Dicke model of 10 + 10 qubits

Qubits with Pauli matrices X, Y, Z form groups of N = 10 and 10, and Σₛ sums over group s. They couple to an untruncated mode through q = a + a† and yₛ = ΣₛXᵢ/√Nₛ. In units of a's quantum,
H = a†a + 0.75Σ₁Zᵢ + 2Σ₂Zᵢ + 0.5qy₁ + 0.5qy₂.
Enclose the ground energy E over all spin sectors, and ⟨q²⟩.

Bounds and percentage ranges are rounded outwards (lower ends down, upper ends up), and product states' energies are rounded up. Gaps and percentage errors come from the printed numbers.

With |A|² = A†A, a†a = |a − a†|²/4 + q²/4 − 1/2, so the commuting coordinates x = (q, y₁, y₂) have the potential xᵀKx/4, with K = [1, 1, 1; 1, 0, 0; 1, 0, 0]. The qubits' splittings are Δ = 1.5, 4. If each group were an oscillator (Holstein–Primakoff), the squared frequencies would be the eigenvalues of diag(1, 1.5, 4)(K + diag(0, 1.5, 4)), so z³ − 19.25z² + 48.75z − 3 = 0 and z ≈ 0.0631, 2.92, 16.3. The unrounded roots estimate E as (Σ√z − 6.5)/2 − 27.5 ≈ −27.7531. A product state with ⟨X⟩ = 0, 0, and each mode in its best Gaussian state, gives E ≤ −27.5000. Ritz's method on 3751 permutation-symmetric states about it gives E ≤ −27.7322, a gain of C ≈ 0.232.

From below, subtract |A|²/4 for one operator A on each mode and each qubit, as if the ground state were a Gaussian in x.
For a: A = (a − a†) + 0.68q + 0.5y₁ + 0.21y₂. Its commutator leaves (0.68 − 1)/2 = −0.16.
For a qubit of group 1: A = −icY + 1.26(X − y₁/√10) + (0.58q + 1.15y₁ − 0.02y₂)/√10. Its own X has the weight 1.26 + (1.15 − 1.26)/10 = 1.249, so c = 1.5/1.249 ≈ 1.20096 makes the commutator supply 0.75Z. In the sum over the group, Σ(X − y/√N)² = N − y² and its cross terms cancel, so the group costs 10(c² + 1.26²)/4 ≤ 7.5748.
For a qubit of group 2: A = −icY + 2.01(X − y₂/√10) + (0.43q − 0.04y₁ + 1.99y₂)/√10. Its own X has the weight 2.01 + (1.99 − 2.01)/10 = 2.008, so c = 4/2.008 ≈ 1.99203, and the cost is 10(c² + 2.01²)/4 ≤ 20.0208.
Let W's rows be the linear forms in x that end each A. What is left of K is
K + diag(0, 1.26², 2.01²) − WᵀW = [0.0163, 0.0102, 0.0131; 0.0102, 0.0135, −0.0024; 0.0131, −0.0024, 0.0355].
That is positive semidefinite, with the nonzero pivots 0.016, 0.0071, 0.0092, so E ≥ −0.16 − 7.5748 − 20.0208 = −27.7556.

With more digits, and with parts of W left out:
restriction | lower bound | gap/C | time
no x in the mode's A (adiabatic) | −28.001 | 1.2 | 10 ms
W diagonal | −29.341 | 6.9 | 20 ms
no q in the qubits' A | −28.177 | 1.9 | 10 ms
no y in the mode's A | −27.838 | 0.46 | 10 ms
no restriction | −27.7401 | 0.034 | 10 ms
The oscillator estimate is too low by 5.6% to 9.1% of C.

Re-optimized squares give H + 0.05q² ≥ −27.6377 and H − 0.01q² ≥ −27.7686. Subtracting E ≤ −27.7322 and dividing shows 1.89 ≤ ⟨q²⟩ ≤ 3.64 in the ground state, where a's vacuum has 1.

With one thing changed, and C taken afresh in each row:
change | product state's ⟨X⟩ | its energy | oscillator estimate | E | gap/C
mode–qubit couplings × 0.25 | 0, 0 | −27.5000000 | −27.5095416 | [−27.5095379, −27.5095347] | 3.4e-4
× 0.5 | 0, 0 | −27.500000 | −27.540448 | [−27.540359, −27.540304] | 0.0014
× 0.75 | 0, 0 | −27.50000 | −27.60282 | [−27.60204, −27.60153] | 0.0050
× 1.5 | 0.922, 0.666 | −32.007 | unstable | [−32.294, −32.083] | 2.8
× 2 | 0.98, 0.881 | −45.588 | unstable | [−45.806, −45.617] | 6.5
each N × 4 | 0, 0 | −110.0000 | −110.2531 | [−110.2493, −110.2457] | 0.015
each N × 20 | 0, 0 | −550.00000 | −550.25313 | [−550.25230, −550.25138] | 0.0037